Rydberg blockade on a king's graph with vacancies (26 atoms), at detuning Δ = 4

26 atoms sit on a square grid of spacing 1 (dots are empty):
  1  2  3  4  5  6
  7  8  9 10  .  .
 11 12 13 14 15 16
 17  . 18 19 20 21
 22  . 23  . 24 25
  .  .  . 26  .  .
A radius of 1.6 blockades 62 pairs. No such pair may be doubly excited. In units of half the Rabi frequency, H = −Σ σˣᵢ − Δk on the allowed configurations, where k counts excited atoms and Δ = 4. Bound the lowest energy E₀.

Bounds, including those on Hψ/ψ, ⟨k⟩ and the cliques' levels, are rounded outwards (lower ones down, upper ones up). Widths come from the printed bounds.

Keeping the blockade only inside the cliques {1,2,7,8}, {3,4,9,10}, {5,6}, {11,12,17}, {13,14,18,19}, {15,16,20,21}, {22}, {23,26}, {24,25} enlarges the space, which can only lower the energy. Each clique is then a superatom whose drive grows as √size, with lowest level −(4 + √(16 + 4×4))/2 > −4.829, −(4 + √(16 + 4×3))/2 > −4.646, −(4 + √(16 + 4×2))/2 > −4.45 and −(4 + √(16 + 4×1))/2 > −4.237, so E₀ ≥ −4×4.829 − 4.646 − 3×4.45 − 4.237 = −41.549.

Off-diagonal elements are ≤ 0, so E₀ ≥ min Hψ/ψ for any ψ > 0 (Barta). The N(k) configurations with k excitations leave at most F(k) atoms free to be excited. Take ψ = 1.2ᵏ. Then Hψ/ψ (last column) is lowest for an excited set that leaves the most free:
k | N | such a set | its free atoms | F | −k/1.2 − 4k − 1.2F ≥
0 | 1 | {} | {1…26} | 26 | −31.2
1 | 26 | {6} | {1,2,3,4,7…26} | 24 | −33.64
2 | 263 | {6,22} | {1,2,3,4,7…16,18,19,20,21,23,24,25,26} | 22 | −36.07
3 | 1354 | {6,22,26} | {1,2,3,4,7…16,18,19,20,21,25} | 19 | −37.3
4 | 3899 | {1,6,11,22} | {3,4,9,10,13,14,15,16,18,19,20,21,23,24,25,26} | 16 | −38.54
5 | 6474 | {6,16,22,25,26} | {1,2,3,4,7…14,18,19} | 14 | −40.97
6 | 6137 | {1,6,11,16,22,25} | {3,4,9,10,13,14,18,19,23,26} | 10 | −41
7 | 3167 | {1,6,11,16,22,25,26} | {3,4,9,10,13,14,18,19} | 8 | −43.44
8 | 800 | {1,3,5,11,16,22,25,26} | {13,14,18,19} | 4 | −43.47
9 | 76 | {1,3,5,11,13,15,22,23,24} | {} | 0 | −43.5
So this ψ gives E₀ ≥ −43.50. From above, ψ = 4.3ᵏ weights the rows by N×18.49ᵏ, mostly k = 7 (7.2%), k = 8 (33.4%) and k = 9 (58.7%). The unrounded weights give ⟨k⟩ ≥ 8.498, so E₀ ≤ −(4 + 2/4.3)⟨k⟩ ≤ −37.94.

Now let ψ be any function of k. Barta gives E₀ ≥ −43.16 if every ratio r(k) = ψ(k+1)/ψ(k) has F(k)r(k) ≤ 43.16 − 4k − k/r(k−1). Rounding each down:
  r(0) = 43.16/26 → 1.66
  r(1) = (43.16 − 4 − 1/1.66)/24 → 1.606
  r(2) = (43.16 − 8 − 2/1.606)/22 → 1.541
  r(3) = (43.16 − 12 − 3/1.541)/19 → 1.537
  r(4) = (43.16 − 16 − 4/1.537)/16 → 1.534
  r(5) = (43.16 − 20 − 5/1.534)/14 → 1.421
  r(6) = (43.16 − 24 − 6/1.421)/10 → 1.493
  r(7) = (43.16 − 28 − 7/1.493)/8 → 1.308
  r(8) = (43.16 − 32 − 8/1.308)/4 → 1.26
and finally 43.16 − 36 − 9/1.26 ≈ 0.017 ≥ 0. This is a tridiagonal eigenproblem with squared off-diagonals (k+1)F(k) = 26, 48, 66, 76, 80, 84, 70, 64, 36. Rayleigh's upper bound replaces F(k) by its mean (k+1)N(k+1)/N(k), giving 26, 2²×263/26 ≈ 40.5, 3²×1354/263 ≈ 46.3, 4²×3899/1354 ≈ 46.1, 5²×6474/3899 ≈ 41.5, 6²×6137/6474 ≈ 34.1, 7²×3167/6137 ≈ 25.3, 8²×800/3167 ≈ 16.2, 9²×76/800 ≈ 7.70.

Barta's and Rayleigh's bounds, each optimized separately, with parameters counted after symmetry and widths relative to the 3.3602 that driving provably gains below −36:
  ψ(k), from the two tridiagonal eigenvalues (9 parameters): [−43.1513, −37.9701], 154%
  a factor per excited atom (26 parameters, 1 s): [−40.7165, −39.2377], 44%
  × a function of k (34 parameters, 2 s): [−40.6384, −39.2387], 42%
  × a factor per free atom (55 parameters, 9 s): [−39.6322, −39.3439], 8.6%
  eigenvector (all 22,197 configurations, 0.2 s): [−39.3603, −39.3602]

Eigenvectors also give E₀ ≥ −37.2969 at Δ = 3.75 and −41.4414 at 4.25. By concavity in Δ, the ground state's ⟨k⟩ lies between 4(39.3602 − 37.2969) = 8.2532 and 4(41.4414 − 39.3602) = 8.3248. So a measurement finds one of the 76 maximum independent sets with probability ≥ ⟨k⟩ − 8 ≥ 0.2532 (numerically 0.48).